The magnetization curve of the spin-1 XXZ J₁–J₂ chain with single-ion anisotropy and biquadratic exchange

Each site n ∈ ℤ has a spin Sₙ of length 1 (ħ = 1), and

H = H₀ − h Sᶻ_total, with H₀ = Σₙ [SˣₙSˣₙ₊₁ + SʸₙSʸₙ₊₁ + 2 (SᶻₙSᶻₙ₊₁ + SˣₙSˣₙ₊₂ + SʸₙSʸₙ₊₂) + 4 SᶻₙSᶻₙ₊₂ − 0.25 (Sᶻₙ)² − (Sₙ·Sₙ₊₁)²].

Bound M, the ground state's Sᶻ per site, for h ≥ 0.

Bounds on energies, M and h are rounded outwards (lower ones down, upper ones up). Widths come from the printed bounds.

Let e(h) be the ground-state energy per site. At h = 10.5, the translates of

K = 0.5 (Sˣ₁Sˣ₂ + Sʸ₁Sʸ₂) + 0.5 (Sˣ₂Sˣ₃ + Sʸ₂Sʸ₃) + Sᶻ₁Sᶻ₂ + Sᶻ₂Sᶻ₃ + 2 (Sˣ₁Sˣ₃ + Sʸ₁Sʸ₃) + 4 Sᶻ₁Sᶻ₃ − 0.75 (Sᶻ₁)² + 1.25 (Sᶻ₂)² − 0.75 (Sᶻ₃)² − 0.5 (S₁·S₂)² − 0.5 (S₂·S₃)² − 4.5 Sᶻ₁ − 1.5 Sᶻ₂ − 4.5 Sᶻ₃

add up to H. The lowest sectors of K begin at −7.874 for total Sᶻ = 0 (7 states), −9.25 for 1 (6), −7.621 for 2 (3) and −5.75 for 3 (1). So e(10.5) ≥ −9.25.

Below, L ≤ e comes in the same way from clusters of up to seven spins, with optimized weights. These are separate certificates, which are not printed, and L(10.5) = −8.055 improves on the bound from K. A matrix-product state with ⟨H₀⟩ ≤ ε and magnetization m (both rounded safely) gives e ≤ U = ε − hm, rounded up. Reversing all spins shows that M ≥ 0 for h > 0. A ground state at h is a trial state at h′, so (h′ − h)M ≤ U(h) − L(h′), and the best h′ on each side gives the last column. A cluster certificate proves M = 1 for h > 15.876.

h | ε | m | U | L | proved M
0 | −6.1775 | 0 | −6.1775 | −6.231 | within ±0.034
1.5 | −6.1775 | 0 | −6.1775 | −6.244 | 0 to 0.058
3 | −6.1775 | 0 | −6.1775 | −6.277 | 0 to 0.12
4.5 | −6.1775 | 0 | −6.1775 | −6.351 | 0 to 0.26
6 | −4.3894 | 0.3333 | −6.3892 | −6.561 | 0.03 to 0.37
7.5 | −4.3894 | 0.3333 | −6.8891 | −6.98 | 0.21 to 0.39
9 | −4.3894 | 0.3333 | −7.3891 | −7.49 | 0.27 to 0.44
10.5 | −3.7185 | 0.402 | −7.9395 | −8.055 | 0.31 to 0.52
12 | −2.9458 | 0.4704 | −8.5906 | −8.706 | 0.36 to 0.59
13.5 | −1.5166 | 0.582 | −9.3736 | −9.474 | 0.44 to 0.73
15 | 1.1282 | 0.7665 | −10.3693 | −10.461 | 0.59 to 0.93
16.5 | 4.75 | 1 | −11.75 | −11.75 | 1

The trial states stay at m ≈ 0 from h = 0 to 4.5, but with U − L up to 0.1735 there, M is held only loosely. The trial state at h = 0 has, averaged over n, ⟨SˣₙSˣₙ₊₁ + SʸₙSʸₙ₊₁⟩ = −0.108, ⟨SᶻₙSᶻₙ₊₁⟩ = −0.015, ⟨SˣₙSˣₙ₊₂ + SʸₙSʸₙ₊₂⟩ = −0.281, ⟨SᶻₙSᶻₙ₊₂⟩ = −0.895, ⟨(Sᶻₙ)²⟩ = 0.945 and ⟨(Sₙ·Sₙ₊₁)²⟩ = 1.659.

The trial states stay at m ≈ 1/3 (1/3 of saturation) from h = 6 to 9, but with U − L up to 0.1718 there, M is held only loosely. The trial state at h = 6 has, averaged over n, ⟨SˣₙSˣₙ₊₁ + SʸₙSʸₙ₊₁⟩ = −0.173, ⟨SᶻₙSᶻₙ₊₁⟩ = −0.273, ⟨SˣₙSˣₙ₊₂ + SʸₙSʸₙ₊₂⟩ = −0.229, ⟨SᶻₙSᶻₙ₊₂⟩ = −0.273, ⟨(Sᶻₙ)²⟩ = 0.932 and ⟨(Sₙ·Sₙ₊₁)²⟩ = 1.888.

At h = 7.5, the rows 6 and 10.5 give (−6.561 + 6.8891)/1.5 ≤ M ≤ (−6.8891 + 8.055)/3. That interval depends on the cluster as follows. The row S₁S₂S₃ beats the −9.25 of K on the same cluster, because K has simple weights in place of the optimal ones.

cluster | L(6) | L(10.5) | M(7.5) | width, as a part of saturation | time
S₁S₂S₃ | −7.722 | −9.219 | 0 to 0.78 | 78% | 0.08 s
S₁…S₄ | −7.173 | −8.337 | 0 to 0.49 | 49% | 0.1 s
S₁…S₅ | −6.706 | −8.213 | 0.12 to 0.45 | 33% | 0.8 s
S₁…S₆ | −6.628 | −8.1 | 0.17 to 0.41 | 24% | 2 s
up to 7 spins | −6.561 | −8.055 | 0.21 to 0.39 | 18% | 9 s

The rounded table can't prove an exactly flat plateau, but it limits how wide one can be. A state of magnetization M has ⟨H₀⟩ ≥ L + hM for every row of the first table. To be a ground state it must lie at or below every trial energy, which is possible only between the fields listed here for chosen values of M.

M | ⟨H₀⟩ ≥ | lowest h | highest h
0 | −6.231 | 0 | (−4.3894 + 6.231)/0.3333 ≤ 5.53
1/3 | −4.48 | (−4.48 + 6.1775)/(1/3) ≥ 5.09 | (−3.7185 + 4.48)/(0.402 − 1/3) ≤ 11.09
1/2 | −2.706 | (−2.706 + 3.7185)/(0.5 − 0.402) ≥ 10.33 | (1.1282 + 2.706)/(0.7665 − 0.5) ≤ 14.39